The fifth ⁴P° level of Fe²³⁺, by projecting the repulsion

Fe²³⁺ has three electrons around a clamped point nucleus of charge Z = 26. In the continuum, H = Σᵢ(pᵢ²/2 − 26/rᵢ) + Σᵢ<ⱼ 1/rᵢⱼ hartree. The sector ⁴P° has spin 3/2, L = 1 and odd parity, with multiplets at E₁ ≤ E₂ ≤ …. Enclose E₅.

Bounds and ranges are rounded outwards (lower ends down, upper ends up), with the blocks' levels rounded down. The shares kept and each step's gap come from the printed numbers.

Without repulsion the orbitals lie at −338/n², and ⁴P° begins with 1s2s2p at −507; 1s2s3p, 1s2p3s and 1s2p3d at −460.0556; 1s2s4p, 1s2p4s and 1s2p4d at −443.625. So E₅ ≥ −443.625. As Z → ∞ the fifth level becomes 98.4% 1s2s4p, 1.0% 1s2p4d and 0.6% 1s2p4s. The hydrogenic Slater integrals of 1s2s4p, in units of Z, are F⁰ = 17/81, G⁰ = 16/729 for 1s2s; F⁰ = 120149/1953125, G¹ = 270144/48828125 for 1s4p; F⁰ = 1417/26244, G¹ = 520/177147 for 2s4p.

For a projector P on pair functions, Cauchy–Schwarz gives 1/r₁₂ ≥ P(P r₁₂ P)⁻¹P (Bazley). With a single function this replaces ⟨1/r₁₂⟩ by 1/⟨r₁₂⟩. At Z = 26 the three pairs of 1s2s4p ⁴P° are:
pair | number | ⟨1/r₁₂⟩ | ⟨r₁₂⟩ | share kept
1s2s ³S | 1 | F⁰ − G⁰ = 4.886 | 0.2408 | 85%
1s4p ³P° | 1 | F⁰ − G¹/3 = 1.551 | 0.8874 | 73%
2s4p ³P° | 1 | F⁰ − G¹/3 = 1.378 | 0.9174 | 79%
Summed over pairs, that keeps 6.37 of a repulsion of 7.82. With 1s2p4d and 1s2p4s mixed in, the first-order repulsion is 0.29990Z = 7.80.

Let P cover all pairs from 1s–4s, 2p–4p, 3d–4d, so that an electron outside this set feels no repulsion. Lower all omitted orbitals of each l to the first of them, written for instance ≥5p (Fox). This comparison Hamiltonian splits into blocks. The inner block, with all three in the set, has 66 states, starting at −494.4133, −451.4682, −450.8700, −449.9075 and −436.8983. The others have infinitely degenerate levels. Here are the lowest few, one for each symmetry of the core, which is named by its largest component:
1s2s ³S + ≥5p: −418.1419 − 338/25 ≥ −431.6619
1s2p ³P° + ≥5s: −417.3605 − 338/25 ≥ −430.8805
1s3d ³D + ≥4f: −372.9819 − 338/16 ≥ −394.1069
1s + ≥4f, ≥5d: −338.0000 − 338/16 − 338/25 ≥ −372.6450
No such block undercuts −436.8983, so E₅ ≥ −436.8983.

Next we add hydrogenic shells or compact orbitals r^(l+j) exp(−20.8r), j = 0, 1, …, whose one-electron levels are also replaced by lower bounds. Compact (1,1) means one s and one p in all. At each step E₅ lies above the lesser of the two block columns, and below full CI in the same orbitals, all verified in interval arithmetic. Gaps are relative to 7.6628, the best CI energy's rise above −443.625, and times leave out the integrals and the other moves.
step | added | states | inner block's fifth level | lowest other block | CI | gap | seconds | other moves tried, and their gaps
1 | 1s–4s, 2p–4p, 3d–4d | 66 | −436.8983 | ³S + ≥5p at −431.6619 | −435.7293 | 15% | 0.04 | –
2 | compact (1,1) | 124 | −436.3357 | ³S + ≥5p at −431.2737 | −435.7690 | 7.4% | 0.03 | 5s, 5p: 12%
3 | compact (2,2,1) | 275 | −436.1493 | ³S + ≥5p at −431.2140 | −435.8296 | 4.2% | 0.08 | 5s, 5p: 4.4%
4 | 5s, 5p | 414 | −436.0742 | ³P° + ≥5d at −430.2898 | −435.9226 | 2.0% | 0.08 | compact (3,3,2,1): 2.5%
5 | compact (3,3,2,1) | 803 | −436.0177 | ³P° + ≥5d at −430.2603 | −435.9412 | 1.0% | 0.1 | 6s, 6p: 1.5%
6 | compact (5,4,3,2) | 1532 | −435.9909 | ³P° + ≥5d at −430.2472 | −435.9517 | 0.51% | 0.2 | 6s, 6p: 0.75%
7 | compact (7,6,5,4,3) | 4464 | −435.9730 | ³P° + ≥5d at −430.2357 | −435.9601 | 0.17% | 0.5 | 6s, 6p: 0.38%
8 | 6s, 6p | 5183 | −435.9720 | ³P° + ≥5d at −430.2357 | −435.9616 | 0.14% | 0.5 | –
9 | 7s, 7p | 5988 | −435.9716 | ³P° + ≥5d at −430.2357 | −435.9620 | 0.13% | 0.6 | –
10 | 8s, 8p | 6885 | −435.9715 | ³P° + ≥5d at −430.2357 | −435.9622 | 0.12% | 0.8 | –
Thus −435.9715 ≤ E₅ ≤ −435.9622, from step 10.

These diagnostics are uncertified, and use unrounded values. The last CI state's repulsion of 7.53 comes mainly from the pair symmetries below. The fourth column is the share that the projection misses in each step's own CI state. The last is how far the fifth inner level, whichever state that then is, falls if this symmetry's repulsion is dropped.
symmetry | pairs | repulsion | missed at steps 1–10 | fall
³S | 0.99 | 4.72 | 10%, 1.6%, 0.64%, 0.62%, 0.36%, 0.22%, 0.11%, 0.11%, 0.11%, 0.11% | 4.81
³P° | 2.00 | 2.79 | 22%, 6.1%, 2.4%, 1.2%, 0.59%, 0.27%, 0.11%, 0.11%, 0.11%, 0.11% | 6.24
³D | 0.01 | 0.0131 | 20%, 20%, 6.6%, 6.6%, 2.5%, 1.0%, 0.22%, 0.22%, 0.22%, 0.22% | 0.388
In all 0.0081 is missed, 63% of it in ³S pairs, against a last gap of 0.0093. Traces aside, the CI state (in brackets, the inner block's) has 1.991 (1.990) s, 1.000 (1.000) p and 0.009 (0.010) d electrons, and in unscreened orbitals it includes 95.9% (95.9%) 1s2s4p, 1.5% (1.5%) 1s2s5p, 0.91% (0.94%) 1s2p4d and 0.57% (0.56%) 1s2s3p.

The ⁴P° continuum starts at the lowest ³S level of Fe²⁴⁺, which a separate calculation puts in [−417.6616, −417.6614]. So E₅ is bound by 18.3006 to 18.3101 hartree (497.98 to 498.25 eV). Step 10's other eigenvalues put E₁ in [−493.0553, −493.0347], E₂ in [−450.4416, −450.4305], E₃ in [−449.7940, −449.7796] and E₄ in [−448.7897, −448.7618]. With the inner block's next level in place of its fifth, the lower bound on E₆ first clears −435.9622 at step 2, with −435.6141, and reaches −435.1512 at step 10, which proves E₆ − E₅ ≥ 0.8110.

Beyond first order, Δ = E₅ + (21/32)Z² − 0.29990Z lies in [−0.1439, −0.1346]. Projection and CI at other charges give:
Si¹¹⁺, Z = 14 (1s–8s, 2p–8p, 3d–4d + 25 compact): E₅ in [−124.5664, −124.5615], Δ in [−0.1400, −0.1351]
Ar¹⁵⁺, Z = 18 (1s–8s, 2p–8p, 3d–4d + 25 compact): E₅ in [−207.3681, −207.3617], Δ in [−0.1413, −0.1349]